Density-matrix bounds for NCl₂⁺ as the N–Cl1 bond stretches, (6e, 6o)

The model geometry is C2v, with these bond lengths in Å: each N–Cl 1.61. Angle: Cl1–N–Cl2 118°. From there N–Cl1 is set to r = 1.4, 1.61, 1.9, 2.3 and 2.7 Å, the pieces moving rigidly. At each point H is the Coulomb Hamiltonian of 6 electrons in the 6 natural orbitals of a ¹A′ CASSCF/cc-pVDZ solution, with 17 inner orbitals (14 a′, 3 a″) kept full. This finite model is defined by its integrals in double precision, and its lower bounds say nothing about the continuum.

Orbitals at 1.61 Å (Cs labels; main atomic weights):
1 (a′): σ(N–Cl); Cl 3p 51%, N 2p 47%
2 (a′): σ(N–Cl); N 2p 53%, Cl 3p 40%
3 (a″): π(N–Cl); Cl 3p 62%, N 2p 37%
4 (a″): π*(N–Cl); N 2p 61%, Cl 3p 37%
5 (a′): σ*(N–Cl); Cl 3p 49%, N 2p 22%
6 (a′): σ*(N–Cl); Cl 3p 45%, N 2p 43%

E(r) is H's lowest singlet eigenvalue, in millihartree (mEh) from −972.951 hartree. The correlation energy will mean its depth below the restricted Hartree–Fock solution of H that is reached from Φ, the closed-shell determinant of these orbitals with most weight in that state. How do the lower bounds hold up along this path, and do MP2 or coupled cluster fall below them?

Energy bounds are rounded outwards (lower ones down, upper ones up), and MP2, CCSD and CCSD(T) energies towards E. The bounds' gaps, and the percentages that follow, come from the printed numbers.

⟨H⟩ is linear in the one- and two-electron density matrices (the moments), so its minimum under conditions that every state obeys is a lower bound, here certified in interval arithmetic. The minimizing moments are called the optimum. With annihilators a, occupations n = a†a and their total N, ⟨B†B⟩ ≥ 0 for any linear combination B of monomials aa (D), a†a† (Q) or a†a (G). For aaa (T1) or a†aa (T2), the three-electron terms cancel in ⟨B†B + BB†⟩ ≥ 0. The moments are spin-invariant, and obey the sum rules ⟨X(N − 6)⟩ = ⟨XS_z⟩ = 0 for X = 1 or a†a.

Full CI gives the trial state Ψ (¹A′), which is numerically exact, so the gaps below are the lower bounds' own slack.
r | natural occupations | weight of Φ | correlation energy | E ≤
1.4 Å | 1.98 1.97 1.95 0.05 0.03 0.02 | 0.95 | 88.3 | −57.248
1.61 Å | 1.97 1.96 1.95 0.05 0.04 0.03 | 0.94 | 99.6 | −101.414
1.9 Å | 1.95 1.92 1.90 0.10 0.08 0.05 | 0.89 | 127 | −90.658
2.3 Å | 1.95 1.88 1.73 0.26 0.12 0.05 | 0.80 | 164 | −60.112
2.7 Å | 1.95 1.87 1.45 0.55 0.13 0.05 | 0.66 | 208 | −45.066

Lower bounds, with each gap as a share of the correlation energy:
r | DQ | DQG | DQG+T1 | DQG+T1+T2
1.4 Å | −451 (446%) | −61.59 (4.9%) | −58.948 (1.9%) | −57.549 (0.34%)
1.61 Å | −597 (498%) | −106.22 (4.8%) | −103.70 (2.3%) | −101.992 (0.58%)
1.9 Å | −675 (460%) | −99.35 (6.8%) | −94.29 (2.9%) | −91.566 (0.71%)
2.3 Å | −694 (387%) | −71.37 (6.9%) | −64.12 (2.4%) | −61.270 (0.71%)
2.7 Å | −692 (311%) | −56.73 (5.6%) | −48.68 (1.7%) | −46.200 (0.55%)
mean seconds | 0.04 | 0.07 | 0.2 | 0.6

Next is the DQG optimum, uncertified. An eigenvalue is the least value of a condition's mean square over B with coefficients of norm 1 (– if above −10⁻⁵).
r | DQG gap | largest difference from Ψ's occupations | T1 eigenvalue | T2 eigenvalue | gap closed by T1
1.4 Å | 4.342 | 0.0044 | −0.0050 | −0.0074 | 61%
1.61 Å | 4.806 | 0.0058 | −0.0066 | −0.0094 | 52%
1.9 Å | 8.692 | 0.015 | −0.010 | −0.015 | 58%
2.3 Å | 11.258 | 0.025 | −0.014 | −0.022 | 64%
2.7 Å | 11.664 | 0.026 | −0.019 | −0.032 | 69%

At 1.61 Å, Ψ has the leading weights |222000⟩ 0.939, |220200⟩ 0.013, |211110⟩ 0.011 (digits are occupations of that point's natural orbitals, in order). The DQG optimum violates T2, for example on orbitals 1, 2 [σ(N–Cl)] and 6 [σ*(N–Cl)]. Take B₁ = a†₁↓a₆↑a₂↑ and B₂ = a†₂↓a₆↑a₁↑ (braces are anticommutators).
rounded mean of | Ψ | DQG
{B₁†, B₁} = (1−n₁↓)n₂↑n₆↑ + n₁↓(1−n₂↑)(1−n₆↑) = n₁↓ − n₁↓n₂↑ − n₁↓n₆↑ + n₂↑n₆↑ | 0.0184 | 0.0196
{B₂†, B₂} = n₁↑(1−n₂↓)n₆↑ + (1−n₁↑)n₂↓(1−n₆↑) | 0.0023 | −0.0007
{B₁†, B₂} = −[n₆↑ + (1−n₆↑)]a†₂↑a†₂↓a₁↓a₁↑ = −a†₂↑a†₂↓a₁↓a₁↑ | −0.0050 | −0.0064
The last column's −0.0007 for B₂ is already impossible, and the cross term makes it worse. For B = B₁ + 2B₂, ⟨B†B + BB†⟩ = 0.0196 − 4×0.0007 − 4×0.0064 = −0.0088, against 0.0076 in Ψ. Alone, this 2×2 block gives E ≥ −106.07, closing 3.1% of the gap.

That optimum also violates T1, for example on orbitals 1, 2 [σ(N–Cl)] and 5 [σ*(N–Cl)]. Take B₁ = a₂↑a₁↓a₁↑ and B₂ = a₅↓a₅↑a₂↑.
rounded mean of | Ψ | DQG
{B₁†, B₁} = n₁↑n₁↓n₂↑ + (1−n₁↑)(1−n₁↓)(1−n₂↑) = 1 − n₁↑ − n₁↓ − n₂↑ + n₁↑n₁↓ + n₁↑n₂↑ + n₁↓n₂↑ | 0.9589 | 0.9607
{B₂†, B₂} = n₂↑n₅↑n₅↓ + (1−n₂↑)(1−n₅↑)(1−n₅↓) | 0.0026 | 0.0000
{B₁†, B₂} = [n₂↑ + (1−n₂↑)]a†₁↑a†₁↓a₅↓a₅↑ = a†₁↑a†₁↓a₅↓a₅↑ | −0.0366 | −0.0501
In the last column B₂ has a mean square of about zero, which by Cauchy–Schwarz leaves no room for such a cross term. For B = B₁ + 12B₂, ⟨B†B + BB†⟩ = 0.9607 + 144×0.0000 − 24×0.0501 = −0.2417, against 0.4549 in Ψ. Alone, this 2×2 block gives E ≥ −106.10, closing 2.5% of the gap.

At 2.7 Å, where the DQG gap is largest in mEh, Ψ has the leading weights |222000⟩ 0.662, |220200⟩ 0.242, |202020⟩ 0.030. The DQG optimum violates T1, for example on orbitals 2 [π(N–Cl2)], 3 [σ(N–Cl1)], 4 [σ*(N–Cl1)] and 5 [π*(N–Cl2)]. Take B₁ = a₅↑a₃↓a₃↑ and B₂ = a₄↑a₃↑a₂↓.
rounded mean of | Ψ | DQG
{B₁†, B₁} = n₃↑n₃↓n₅↑ + (1−n₃↑)(1−n₃↓)(1−n₅↑) = 1 − n₃↑ − n₃↓ − n₅↑ + n₃↑n₃↓ + n₃↑n₅↑ + n₃↓n₅↑ | 0.289 | 0.281
{B₂†, B₂} = n₂↓n₃↑n₄↑ + (1−n₂↓)(1−n₃↑)(1−n₄↑) | 0.009 | 0.005
{B₁†, B₂} = −[n₃↑ + (1−n₃↑)]a†₃↓a†₅↑a₄↑a₂↓ = −a†₃↓a†₅↑a₄↑a₂↓ | 0.044 | 0.066
In the last column the cross term's size exceeds the Cauchy–Schwarz limit √(0.281×0.005) = 0.037. For B = B₁ − 3B₂, ⟨B†B + BB†⟩ = 0.281 + 9×0.005 − 6×0.066 = −0.070, against 0.106 in Ψ. Alone, this 2×2 block gives E ≥ −56.12, closing 5.2% of the gap.

That optimum also violates T2, for example on orbitals 2 [π(N–Cl2)], 3 [σ(N–Cl1)], 4 [σ*(N–Cl1)] and 5 [π*(N–Cl2)]. Take B₁ = a†₄↓a₅↑a₃↓ and B₂ = a†₄↓a₄↑a₂↓.
rounded mean of | Ψ | DQG
{B₁†, B₁} = n₃↓(1−n₄↓)n₅↑ + (1−n₃↓)n₄↓(1−n₅↑) = n₄↓ − n₃↓n₄↓ + n₃↓n₅↑ − n₄↓n₅↑ | 0.291 | 0.285
{B₂†, B₂} = n₂↓n₄↑(1−n₄↓) + (1−n₂↓)(1−n₄↑)n₄↓ | 0.011 | 0.000
{B₁†, B₂} = [(1−n₄↓) + n₄↓]a†₃↓a†₅↑a₄↑a₂↓ = a†₃↓a†₅↑a₄↑a₂↓ | −0.044 | −0.066
In the last column B₂ has a mean square of about zero, which by Cauchy–Schwarz leaves no room for such a cross term. For B = B₁ + 3B₂, ⟨B†B + BB†⟩ = 0.285 + 9×0.000 − 6×0.066 = −0.111, against 0.126 in Ψ. Alone, this 2×2 block gives E ≥ −56.13, closing 5.1% of the gap.

MP2, CCSD (iterated from the CISD amplitudes) and CCSD(T) are floating-point values for the same H, on the restricted Hartree–Fock solution that Φ relaxes to. A value below a lower bound is marked with the first rung that shows it. A ? means that the printed bounds do not decide. Unmarked values lie above E.
r | HOMO–LUMO gap (hartree) | MP2 | CCSD | CCSD(T)
1.4 Å | 0.75 | −47.1 | −56.07 | −56.80
1.61 Å | 0.65 | −91.5 | −99.4 | −100.75
1.9 Å | 0.57 | −68.6 | −86.5 | −89.72
2.3 Å | 0.45 | −17.9 | −54.8 | −60.186 ?
2.7 Å | 0.30 | 20.0 | −40.0 | −49.9 < DQG+T1
CCSD(T) is below this H's exact energy at 2.7 Å, by at least −46.200 − (−49.9) = 3.7 mEh (1.8% of the correlation energy).

One point's lower bound and another's upper bound enclose E(2.7 Å) − E(1.61 Å), which the trial energies put at 56.348.
conditions | at least | at most | width over that
DQG | −56.73 − (−101.414) = 44.684 | −45.066 − (−106.22) = 61.154 | 29%
DQG+T1 | −48.68 − (−101.414) = 52.734 | −45.066 − (−103.70) = 58.634 | 10%
DQG+T1+T2 | −46.200 − (−101.414) = 55.214 | −45.066 − (−101.992) = 56.926 | 3.0%
DQG proves that 1.61 Å is the lowest of these points in this orbital space, whereas DQ cannot rule out 1.4 Å, 1.9 Å, 2.3 Å or 2.7 Å.